Lowest level of a quantum-well structure with 100 meV barriers

In this cross-section the outer rectangles reach to infinity. The inner columns are 6, 3 and 6 nm wide, and the inner rows, from the top, 5 and 4 nm high.

  1    2    3    4    5
 [6]  [7]  [8]   9   10
 11  [12] [13] [14]  15
 16   17  [18]  19   20

Brackets mark the well material, with V = 0 and effective mass m = 0.35. Elsewhere V = 100 meV and m = 0.4. Bound the lowest level E of −∇·c∇ + V in the plane, where c = (38.1/m) meV·nm², and its binding energy below the continuum of the quantum wells. Where is the coarse lower bound's slack?

Bounds, including those on the binding energy, are rounded outwards (lower ones down, upper ones up). Gaps and binding energies come from the printed bounds.

In meV and nm, c = 108.9 in the well and 95.25 outside. Motion along any one column or row costs at least that line's one-dimensional lowest level ε.

line | well widths | ε ≥
column 1, 6, 11, 16 | 5 nm | 20.2
column 2, 7, 12, 17 | 9 nm | 8.4
column 3, 8, 13, 18 | unbounded | 0
column 4, 9, 14, 19 | 4 nm | 26.9
column 5, 10, 15, 20 | no well | 100
row 1, 2, 3, 4, 5 | no well | 100
row 6, 7, 8, 9, 10 | unbounded | 0
row 11, 12, 13, 14, 15 | 15 nm | 3.6
row 16, 17, 18, 19, 20 | 3 nm | 37.4

The outermost lines put the continuum's edge between 20.2098 and 20.2099. With ε as the potential along the other axis, and the smaller c throughout, the adiabatic bound is E ≥ 10.5 by columns and 8.4 by rows. Hard walls around a 9×9 nm rectangle give E ≤ 108.9×2π²/81 ≤ 26.6, too high to show binding.

Hersch's method gives each shared border its own number p, and adds p∫ψ² over that border to the energy on one side and −p∫ψ² on the other, which changes nothing in total. Each rectangle then separates into intervals with these Robin coefficients at their ends (c∂ψ/∂n + pψ = 0), and E is at least the lowest rectangle's level. The table gives each interval's two coefficients and its ground state, with rounded constants and coordinates measured within the rectangle, and adds up the exact levels, each rounded down.

rectangle | x ends: ground state | y ends: ground state | level ≥
1 | (open, −13.7): exp(0.144x) | (−89.7, open): exp(−0.942y) | 100 − 2.0 − 84.5 = 13.5
2 | (13.7, 12.7): cos(0.201x − 0.62) | (−92.7, open): exp(−0.973y) | 100 + 3.8 − 90.3 = 13.5
3 | (−12.7, 81.9): sin(0.269(3−x) + 0.30) | (−94.3, open): exp(−0.990y) | 100 + 6.9 − 93.4 = 13.5
4 | (−81.9, 81.5): cosh(0.860(6−x) + 3.0) | (−39.1, open): exp(−0.410y) | 100 − 70.5 − 16.1 = 13.4
5 | (−81.5, open): exp(−0.856x) | (−39.9, open): exp(−0.419y) | 100 − 69.8 − 16.8 = 13.4
6 | (open, −23.2): exp(0.213x) | (63, 89.7): sin(0.412(5−y) + 0.46) | −5.0 + 18.4 = 13.4
7 | (23.2, 11.2): cos(0.209x − 0.80) | (5.3, 92.7): sin(0.284(5−y) + 0.32) | 4.7 + 8.7 = 13.4
8 | (−11.2, 75.6): sin(0.279(3−x) + 0.38) | (−5.9, 94.3): sin(0.216(5−y) + 0.24) | 8.4 + 5.0 = 13.4
9 | (−75.6, 18.9): cosh(0.794(6−x) + 0.26) | (−50, 39.1): cosh(0.526(5−y) + 1.0) | 100 − 60.1 − 26.4 = 13.5
10 | (−18.9, open): exp(−0.198x) | (−88.7, 39.9): cosh(0.931(5−y) + 0.48) | 100 − 3.8 − 82.7 = 13.5
11 | (open, −65.3): exp(0.686x) | (70.3, −63): sinh(0.661y + 1.4) | 100 − 44.8 − 41.7 = 13.5
12 | (65.3, 5.5): sin(0.235x + 0.37) | (82, −5.3): sin(0.263y + 0.34) | 6.0 + 7.5 = 13.5
13 | (−5.5, 30): cos(0.223x + 0.22) | (37.5, 5.9): cos(0.274y − 0.90) | 5.3 + 8.1 = 13.4
14 | (−30, 103.6): sinh(0.263(6−x) + 0.28) | (67, 50): cos(0.440y − 0.95) | −7.6 + 21.0 = 13.4
15 | (−103.6, open): exp(−1.09x) | (85.3, 88.7): sin(0.525(4−y) + 0.51) | 100 − 112.7 + 26.2 = 13.5
16 | (open, −57.3): exp(0.602x) | (open, −70.3): exp(0.738y) | 100 − 34.5 − 51.9 = 13.6
17 | (57.3, −39): sinh(0.408x + 0.83) | (open, −82): exp(0.861y) | 100 − 15.9 − 70.6 = 13.5
18 | (39, 61.2): cos(0.493x − 0.63) | (open, −37.5): exp(0.344y) | 26.4 − 13.0 = 13.4
19 | (−61.2, 31): cosh(0.643(6−x) + 0.56) | (open, −67): exp(0.703y) | 100 − 39.4 − 47.2 = 13.4
20 | (−31, open): exp(−0.325x) | (open, −85.3): exp(0.896y) | 100 − 10.1 − 76.4 = 13.5

Hence E ≥ 13.4, set by rectangles 4, 5, 6, 7, 8, 13, 14, 18 and 19. Subdividing tightens this. Each row below uses the optimal p on its grid for the lower bound, and Rayleigh–Ritz with piecewise biquadratic functions for the upper one. Those end in exponential tails.

parts per inner side | per open side | numbers p | lower | upper | gap/binding | time
1 | 1 | 31 | 13.53 | 14.68 | 19% | 8 ms
2 | 2 | 142 | 13.82 | 14.08 | 4.2% | 30 ms
4 | 4 | 604 | 13.953 | 14.021 | 1.1% | 70 ms
8 | 8 | 2488 | 13.995 | 14.013 | 0.29% | 0.3 s
16 | 17 | 10676 | 14.0074 | 14.0116 | 0.068% | 2.0 s

It binds by 6.1982 to 6.2025 meV (the table divides by the first), where the adiabatic bound allows 9.8 and the certificate 6.9.

With undivided rectangles, the best p makes all 20 levels equal, and their Lagrange multipliers act as probabilities. On the best trial state the 20 inequalities have a total slack of 14.0116 − 13.53 ≈ 0.48. The shares, uncertified, are:

rectangle | multiplier | trial probability | slack
7 | 36.1% | 37.5% | 15.2%
12 | 24.5% | 25.0% | 13.8%
13 | 12.5% | 12.1% | 9.8%
8 | 9.8% | 10.8% | 4.4%
6 | 8.1% | 6.7% | 9.1%
14 | 3.8% | 3.1% | 4.9%
18 | 2.2% | 1.5% | 3.8%
17 | 0.7% | 0.7% | 10.6%
11 | 0.6% | 0.7% | 14.8%
9 | 0.5% | 0.7% | 10.3%
2 | 0.5% | 0.6% | 0.1%
19 | 0.3% | 0.3% | 2.7%
the other eight together | 0.4% | 0.3% | 0.5%